Lowest energy at 5 flux quanta per cell in an oblique lattice with plane group p2

A spinless charge in the infinite plane has H = (−i∇ − A)² + V, with

V = 0.1 C₁ + 0.1 C₂
C₁ = cos x
C₂ = cos(x + y)

The coordinates are the phases bᵢ·r of the cell's reciprocal basis, so ∇² = ∂x² + 0.5∂x∂y + 2∂y², with energies in units of ħ²b₁²/2m. Reciprocal vectors G = (h, j) have integer entries, and |G|² = h² + 0.5hj + 2j². Lengths are in units of 1/b₁. The field B = curl A is uniform, and B times the cell's area is 2π × 5. Bound the bottom E₀ of the spectrum.

Bounds are rounded outwards (lower ones down, upper ones up) unless marked ≈, and the factors exp(−X/2) and √(1 − exp(−X)) below are rounded up. Percentages come from the printed numbers.

The cell's area is 4π²/√1.9375, so B ≈ 1.10767153, and without V the Landau levels are (2n + 1)B. Term by term, V ≥ v = −(0.1×1 + 0.1×1) = −0.2. Hence E₀ ≥ B + v ≥ 0.9076. By the diamagnetic inequality, E₀ is also at least its value with no field, which plane waves put above −0.0065. To mix the two, let K = (−i∇ − A)² ≥ B and write H = 0.9K + (0.1K + V). The bracket is at least the bottom of −0.1∇² + V, which plane waves put above −0.0533. So E₀ ≥ 0.9B − 0.0533 ≥ 0.9436, better than either.

Let P project on the lowest Landau level. It turns a wave exp(iG·r) into exp(−X/2) times a unitary, with X = |G|²/2B. These are the waves of V and V²:

wave | G² | sum of coefficients' sizes ≤ | X | exp(−X/2) ≤
C₁ | 1 | 1 | 0.45140 | 0.798
C₂ | 3.5 | 1 | 1.5799 | 0.454
C₃ = cos y | 2 | 1 | 0.903 | 0.637
C₄ = cos 2x | 4 | 1 | 1.806 | 0.406
C₅ = cos(2x + y) | 7 | 1 | 3.16 | 0.206
C₆ = cos(2x + 2y) | 14 | 1 | 6.32 | 0.043

So ‖PVP‖ ≤ 0.1×0.798 + 0.1×0.454 = 0.1252. Each wave leaks out of the level with amplitude √(1 − exp(−X)), so the squared coupling to higher levels is at most (0.1×0.603 + 0.1×0.892)² ≤ 0.0224. It's also at most ‖PV²P‖, and
V² = 0.01 + 0.01 C₃ + 0.005 C₄ + 0.01 C₅ + 0.005 C₆
makes that at most 0.01 + 0.01×0.637 + 0.005×0.406 + 0.01×0.206 + 0.005×0.043 ≤ 0.0207. The two blocks of H are at least B − 0.1252 ≥ 0.98247 and 3B + v ≥ 3.12301. The 2×2 matrix with that diagonal and squared coupling 0.0207 gives E₀ ≥ 0.9728, the best so far. From above, the level's Gaussian state damps each wave by exp(−X). Centred at (1, 0)π, where C₁ ≈ −1.0000 and C₂ ≈ −1.0000, it gives E₀ ≤ 1.0234.

The unitaries for (1, 0) and (0, 1) commute up to exp(±2πi × 1/5), so they reduce to 5×5 clock and shift matrices, times phases exp(iθ₁) and exp(iθ₂). Now let P keep N levels. At each θ, Ritz's method gives an upper bound. Any E < (2N + 1)B + v is a lower one if no eigenvalue falls below it on subtracting [PV²P − (PVP)²]/[(2N + 1)B + v − E] (Schur). The best state's energy is stationary in θ, so a grid of half-spacing δ misses it by at most ½Σ|V(G)|(|h| + |j|)²δ² ≈ 0.250δ², an allowance that the lower bounds include.

N | (2N + 1)B + v | E₀ ≥ | E₀ ≤ | width/(B − E₀) | allowance for θ | time
1 | 3.12 | 1.0095 | 1.0125 | 3.1% | 3.4×10⁻⁵ | 0.3 s
2 | 5.34 | 1.01045 | 1.01118 | 0.75% | 3.8×10⁻⁶ | 0.7 s
4 | 9.77 | 1.010574 | 1.010624 | 0.051% | 3.8×10⁻⁶ | 0.8 s
8 | 18.63 | 1.0105787 | 1.0105826 | 0.0040% | 3.8×10⁻⁶ | 2.1 s

So 1.0105787 ≤ E₀ ≤ 1.0105826, and the lattice lowers the energy by between 0.0970889 and 0.0970929. The lowest level's upper bound alone finds 98% of the proved 0.0970889. At other fields:

flux quanta | B | E₀ | B − E₀
0 | 0 | [−0.0065, −0.0064] | [0.0064, 0.0065]
3 | 0.664603 | [0.5896, 0.5897] | [0.0749, 0.0751]
5 | 1.10767153 | [1.0105787, 1.0105826] | [0.0970889, 0.0970929]
10 | 2.21534 | [2.0804, 2.0806] | [0.1347, 0.1350]